The ground-state spin of Fe₆Ni as a three-bladed propeller of triangles

Site 1 is Ni²⁺ (s = 1); sites 2…7 are Fe³⁺ (s = 5/2). H = Σ J Sᵢ·Sⱼ over 9 bonds (model values, cm⁻¹):
J = 40 on 1–2, 1–3, 1–4, 1–5, 1–6, 1–7, 2–3, 4–5, 6–7
Without diagonalizing, which total spin from 0 to 16 has the least energy E(S)? M is the total Sᶻ.

Bounds are rounded outwards (lower ones down, upper ones up). Differences and the percentage come from the printed bounds.

Lieb–Mattis fails on the loop 1–2–3–1, with its 3 antiferromagnetic bonds. A best collinear state turns 2, 4, 6 down and frustrates 1–3, 1–5, 1–7, for an energy −1350 + 2×300 = −750 and |M| = 1.

S(A) sums the spins on the sites A, and a ⊗ b → c gives the sizes of two spins and of their sum. In a coupled state Sᵢ acts as gᵢS(A) (projection theorem), with g = 1 at first. Joining A to B adds the energy K times the product S(A)·S(B), where K = Σ J gᵢgⱼ over the bonds between them:
  S₂ with S₃, 5/2 ⊗ 5/2 → 1: product (2 − 8.75 − 8.75)/2 = −7.75, K = 40, energy −310; g scales by 1/2 and 1/2.
  S₁ with S(2,3), 1 ⊗ 1 → 0: product (0 − 2 − 2)/2 = −2, K = 2×40×(1/2) = 40, energy −80.
  S₄ with S₅, 5/2 ⊗ 5/2 → 0: product (0 − 8.75 − 8.75)/2 = −8.75, K = 40, energy −350.
  S₆ with S₇, 5/2 ⊗ 5/2 → 0: product (0 − 8.75 − 8.75)/2 = −8.75, K = 40, energy −350.
So min E ≤ −310 − 80 − 2×350 = −1090, with S = 0. DMRG finds nothing lower, which leaves E(0) ≤ −1090. Any sector with a lower bound above that is out.

Split H − 40M into solvable pieces, whose minima add up to a lower bound. M′ is a piece's own M:
  20 S(1,2,3)² − 40M′ is least at spin 0: 20×0 − 40×0 = 0; likewise S(1,4,5)² and S(1,6,7)²
The pieces' fields total 3×40 = 120 on 1; 40 on 2…7. The field in excess on single spins costs at most 80×1 = 80. Subtract the squares' s(s+1) terms, 1170. The sum is −80 − 1170 = −1250, so at M = S, E(S) ≥ −1250 + 40S. That reaches −1090 at S = 4, and excludes S ≥ 5.

A moment bound minimizes ⟨H⟩ requiring only ⟨O†O⟩ ≥ 0 for spin polynomials O of a given degree (at degree 3, scalars and vectors on connected sites), and that S² acts as S(S+1) in the moments used. Optimality adds two facts about a sector's lowest state: ⟨[H, Sᵢ·Sⱼ×Sₖ]⟩ = 0, and ⟨[O, [H, O]]⟩ ≥ 0 for O = Σ c Sᵢ·Sⱼ. Certified bounds on E(S) (costs are for S = 0), with a dash where one wasn't run:
S | multiplets | degree 1 (3 moments, <0.1 s) ≥ | degree 2 (20, <0.1 s) ≥ | + optimality (20, <0.1 s) ≥ | + degree 3 (47, 0.5 s) ≥ | trial ≤
0 | 315 | −1116.7 | −1103.4 | −1103.4 | −1096.0 | −1090.0
1 | 901 | −1156.7 | −1104.2 | −1104.2 | −1102.9 | −1089.9
2 | 1365 | −1169.1 | −1091.3 | −1091.3 | −1090.1 | −1089.9
3 | 1659 | −1167.4 | −1064.8 | – | – | –
4 | 1765 | −1152.0 | −1024.9 | – | – | –
The spins not listed are already excluded.

Degree 1 removes none; degree 2 removes S = 3 and 4; optimality removes none; degree 3 removes none. E(0) is enclosed to 6 cm⁻¹ (0.55% of 1090). The bounds don't decide among S = 0, 1 and 2. The trial energy for S = 2 is within 0.1 cm⁻¹ of that for 0, and E(2) is enclosed to 0.2.

Uncertified, symmetrized ⟨Sᵢ·Sⱼ⟩ at S = 0 in the last relaxation (trial state in brackets), for one bond of each symmetry class: −0.33 (−0.33) on 1–2, −8.47 (−8.42) on 2–3.